Casimir bounds for Cr₁₆ as a 16-site fragment of the triangular lattice

All 16 sites are Cr³⁺ (s = 3/2). H = Σ J Sᵢ·Sⱼ over 23 bonds (model values, cm⁻¹):
J = 12 on 2–5, 3–4, 3–7, 4–5, 4–7, 5–8, 6–9, 8–9, 8–11, 9–12, 10–13, 10–14, 12–13, 12–15, 13–14
J = 10 on 1–2, 2–4, 6–8, 9–11, 13–15, 15–16
J = 4 on 5–6, 11–12
Bound E₀, the lowest of its 4.3×10⁹ energies, by splitting H into solvable pieces.

Bounds, including those in the coupled state's steps, are rounded outwards (lower ones down, upper ones up). Gaps, the slack and its shares come from the printed numbers.

If H is a sum of pieces, E₀ is at least the sum of their lowest eigenvalues. S(A) sums the spins on the sites A, so S(A)² = Σ s(s+1) + 2Σ Sᵢ·Sⱼ. Two such spins of sizes a and b, coupled to c (written a ⊗ b → c), have S(A)·S(B) = [c(c+1) − a(a+1) − b(b+1)]/2. Images are under the 8 symmetries generated by (10 14), (3 7) and (1 16)(2 15)(3 10)(4 13)(5 12)(6 11)(7 14)(8 9).

Minimizing each bond, E₀ ≥ −6×10×(3/2)×(3/2 + 1) − 15×12×(3/2)×(3/2 + 1) − 2×4×(3/2)×(3/2 + 1) = −930. That would need S₄·S(2,3,5,7) = −4×3.75 = −15, below its minimum −10.5.

A star is a site with some of its neighbours. A linear program shares the couplings among stars:
  10 S₂·S(1,4,5) ≥ −10×(3/2)×(9/2 + 1) = −82.5; likewise S₁₅·S(12,13,16)
  6 S₄·S(3,5,7) ≥ −6×(3/2)×(9/2 + 1) = −49.5; likewise S₁₃·S(10,12,14)
  2 S₅·S(2,4,8) ≥ −2×(3/2)×(9/2 + 1) = −16.5; likewise S₁₂·S(9,13,15)
  4 S₅·S(4,6,8) ≥ −4×(3/2)×(9/2 + 1) = −33; likewise S₁₂·S(9,11,13)
  4 S₈·S(5,6,11) ≥ −4×(3/2)×(9/2 + 1) = −33; likewise S₉·S(6,11,12)
  6 S₈·S(6,9,11) ≥ −6×(3/2)×(9/2 + 1) = −49.5; likewise S₉·S(6,8,11)
  6 S₃·S(4,7) ≥ −6×(3/2)×(3 + 1) = −36; likewise S₇·S(3,4), S₁₀·S(13,14) and S₁₄·S(10,13)
  2 S₈·S(5,11) ≥ −2×(3/2)×(3 + 1) = −12; likewise S₉·S(6,12)
Pairs in several pieces get their full J: 10 + 2 = 12 on 2–5; 2×6 = 12 on 3–4, 3–7, 8–9; 6 + 4 + 2 = 12 on 4–5, 6–9; 2×4 + 2×2 = 12 on 5–8; 6 + 4 = 10 on 6–8 (and pairs equivalent by symmetry). So E₀ ≥ −2×82.5 − 2×49.5 − 2×16.5 − 2×33 − 2×33 − 2×49.5 − 4×36 − 2×12 = −696. No weights do better: ⟨Sᵢ·Sⱼ⟩ = −3.75 on 1–2, 3–7, 4–5, 6–9, 8–11, 10–14, 12–13, 15–16; −2.25 on 2–4, 2–5, 3–4, 4–7, 5–6, 5–8, 6–8, 8–9, 9–11, 9–12, 10–13, 11–12, 12–15, 13–14, 13–15 obeys all such inequalities at this energy. But it makes S(2,4,5)² = 11.25 + 2×(−2×2.25 − 3.75) = −5.25, below its minimum 0.75.

Adding triangles:
  2 S₅·S(2,4,8) ≥ −2×(3/2)×(9/2 + 1) = −16.5; likewise S₁₂·S(9,13,15)
  5 S(2,4,5)² ≥ 5×(1/2)×(3/2) = 3.75; likewise S(12,13,15)²
  6 S(3,4,7)² ≥ 6×(1/2)×(3/2) = 4.5; likewise S(10,13,14)²
  2 S(5,6,8)² ≥ 2×(1/2)×(3/2) = 1.5; likewise S(9,11,12)²
  3 S(6,8,9)² ≥ 3×(1/2)×(3/2) = 2.25; likewise S(8,9,11)²
  6 S₈·S(5,11) ≥ −6×(3/2)×(3 + 1) = −36; likewise S₉·S(6,12)
  10 S₁·S₂ ≥ −10×(3/2)×(3/2 + 1) = −37.5; likewise S₁₅·S₁₆
Pairs in several pieces get their full J: 10 + 2 = 12 on 2–5, 4–5; 6 + 4 + 2 = 12 on 5–8; 6 + 4 = 10 on 6–8; 2×6 = 12 on 6–9, 8–9 (and pairs equivalent by symmetry). Subtract the squares' s(s+1) terms, 96×3.75 = 360. So E₀ ≥ −2×16.5 + 2×3.75 + 2×4.5 + 2×1.5 + 2×2.25 − 2×36 − 2×37.5 − 360 = −516. Bicliques such as S(5,9)·S(6,8) gain nothing.

Any state's mean energy bounds E₀ from above. A collinear state with 2, 4, 8, 9, 13, 15 down frustrates 2–4, 3–7, 5–6, 8–9, 10–14, 11–12, 13–15 and gives −12×27 − 4×22.5 + 2×9 + 2×22.5 + 3×27 = −270. In a coupled state Sᵢ acts as gᵢS(A) (projection theorem), with g = 1 at first. Joining A to B adds the energy K times the product S(A)·S(B), where K = Σ J gᵢgⱼ over the bonds between them:
  Align S(1,5) to 3: g = 1/2.
  Align S(6,11) to 3: g = 1/2.
  S₃ with S₇, 3/2 ⊗ 3/2 → 1: product (2 − 3.75 − 3.75)/2 = −2.75, K = 12, energy −33; g scales by 1/2 and 1/2.
  S(3,7) with S₄, 1 ⊗ 3/2 → 1/2: product (0.75 − 2 − 3.75)/2 = −2.5, K = 2×12×(1/2) = 12, energy −30; g scales by (2 − 2.5)/0.75 = −2/3 and 5/3.
  S₁₀ with S₁₄, 3/2 ⊗ 3/2 → 1: product (2 − 3.75 − 3.75)/2 = −2.75, K = 12, energy −33; g scales by 1/2 and 1/2.
  S(10,14) with S₁₃, 1 ⊗ 3/2 → 1/2: product (0.75 − 2 − 3.75)/2 = −2.5, K = 2×12×(1/2) = 12, energy −30; g scales by (2 − 2.5)/0.75 = −2/3 and 5/3.
  S(10,13,14) with S₁₂, 1/2 ⊗ 3/2 → 1: product (2 − 0.75 − 3.75)/2 = −1.25, K = 12×(5/3) = 20, energy −25; g scales by (0.75 − 1.25)/2 = −1/4 and 5/4.
  S(10,12,13,14) with S₁₆, 1 ⊗ 3/2 → 5/2: product (8.75 − 2 − 3.75)/2 = 1.5, K = 0, energy 0; g scales by (2 + 1.5)/8.75 = 2/5 and 3/5.
  S(10,12,13,14,16) with S₁₅, 5/2 ⊗ 3/2 → 1: product (2 − 8.75 − 3.75)/2 = −5.25, K = 12×(1/2) + 10×(−1/6) + 10×(3/5) = 31/3, energy −54.25; g scales by (8.75 − 5.25)/2 = 7/4 and −3/4.
  S(1,5) with S₂, 3 ⊗ 3/2 → 3/2: product (3.75 − 12 − 3.75)/2 = −6, K = 10×(1/2) + 12×(1/2) = 11, energy −66; g scales by (12 − 6)/3.75 = 8/5 and −3/5.
  S(6,11) with S(10,12…16), 3 ⊗ 1 → 4: product (20 − 12 − 2)/2 = 3, K = 4×(1/2)×(7/8) = 1.75, energy 5.25; g scales by (12 + 3)/20 = 3/4 and 1/4.
  S(6,10…16) with S₉, 4 ⊗ 3/2 → 5/2: product (8.75 − 20 − 3.75)/2 = −7.5, K = 12×(3/8) + 10×(3/8) + 12×(7/32) = 10.875, energy −81.5625; g scales by (20 − 7.5)/8.75 = 10/7 and −3/7.
  S(1,2,5) with S(6,9…16), 3/2 ⊗ 5/2 → 4: product (20 − 3.75 − 8.75)/2 = 3.75, K = 4×(15/28)×(4/5) = 12/7, energy 45/7; g scales by (3.75 + 3.75)/20 = 3/8 and 5/8.
  S(1,2,5,6,9…16) with S(3,4,7), 4 ⊗ 1/2 → 7/2: product (15.75 − 20 − 0.75)/2 = −2.5, K = 10×(−9/40)×(5/3) + 12×(3/10)×(5/3) = 2.25, energy −5.625; g scales by (20 − 2.5)/15.75 = 10/9 and −1/9.
  S(1…7,9…16) with S₈, 7/2 ⊗ 3/2 → 2: product (6 − 15.75 − 3.75)/2 = −6.75, K = 12×(1/3) + 10×(125/336) + 12×(−25/84) + 12×(125/336) = 1447/168, energy < −58.138.
So E₀ ≤ −2×33 − 2×30 − 25 − 54.25 − 66 + 5.25 − 81.5625 + 45/7 − 5.625 − 58.138 < −404.89, with S = 2.

method | certified E₀ | relative gap to −433.25
23 bonds | ≥ −930.00 | 115%
+ 86 stars | ≥ −696.00 | 61%
+ 8 triangles | ≥ −516.00 | 19%
+ 3 bicliques | ≥ −516.00 | 19%
+ mixtures of S(A)², S(B)², S(A)·S(B) on pairs, ≤ 6 connected sites, stars or bicliques (0.4 s) | ≥ −482.33 | 11%
SDP, ⟨O†O⟩ ≥ 0 for O linear in the spins (50 moments, <0.1 s) | ≥ −535.23 | 24%
SDP, O quadratic (2363 moments, 5 s) | ≥ −444.15 | 2.5%
collinear | ≤ −270.00 | 38%
coupled | ≤ −404.89 | 6.5%
matrix-product state (80 multiplets kept, S = 2, 4 s) | ≤ −433.25 | 0

Uncertified ⟨Sᵢ·Sⱼ⟩, averaged over images, in the matrix-product state (coupled state in brackets): −3.33 (−3.08) on 1–2, −0.21 (0.91) on 2–4, −1.73 (−2.81) on 2–5, −1.19 (−1.25) on 3–4, −2.75 (−2.75) on 3–7, −2.11 (−1.67) on 4–5, 0.57 (1.46) on 5–6, −2.56 (−1.95) on 5–8, −1.41 (−2.66) on 6–8, −2.78 (−2.66) on 6–9, 0.36 (2.01) on 8–9. The last split's slack, −433.25 + 516 = 82.75, divides among its pieces by how far their means in that state (from unrounded correlations) exceed their minima:
piece | mean | minimum | share with images
5 S(2,4,5)² | 15.8 | 3.75 | 29%
3 S(6,8,9)² | 10.8 | 2.25 | 21%
2 S(5,6,8)² | 8.9 | 1.5 | 18%
10 S₁·S₂ | −33.3 | −37.5 | 10%
6 S₈·S(5,11) | −32.0 | −36 | 10%
2 S₅·S(2,4,8) | −12.8 | −16.5 | 9%
6 S(3,4,7)² | 6.0 | 4.5 | 4%
Rounding makes the shares total 101%.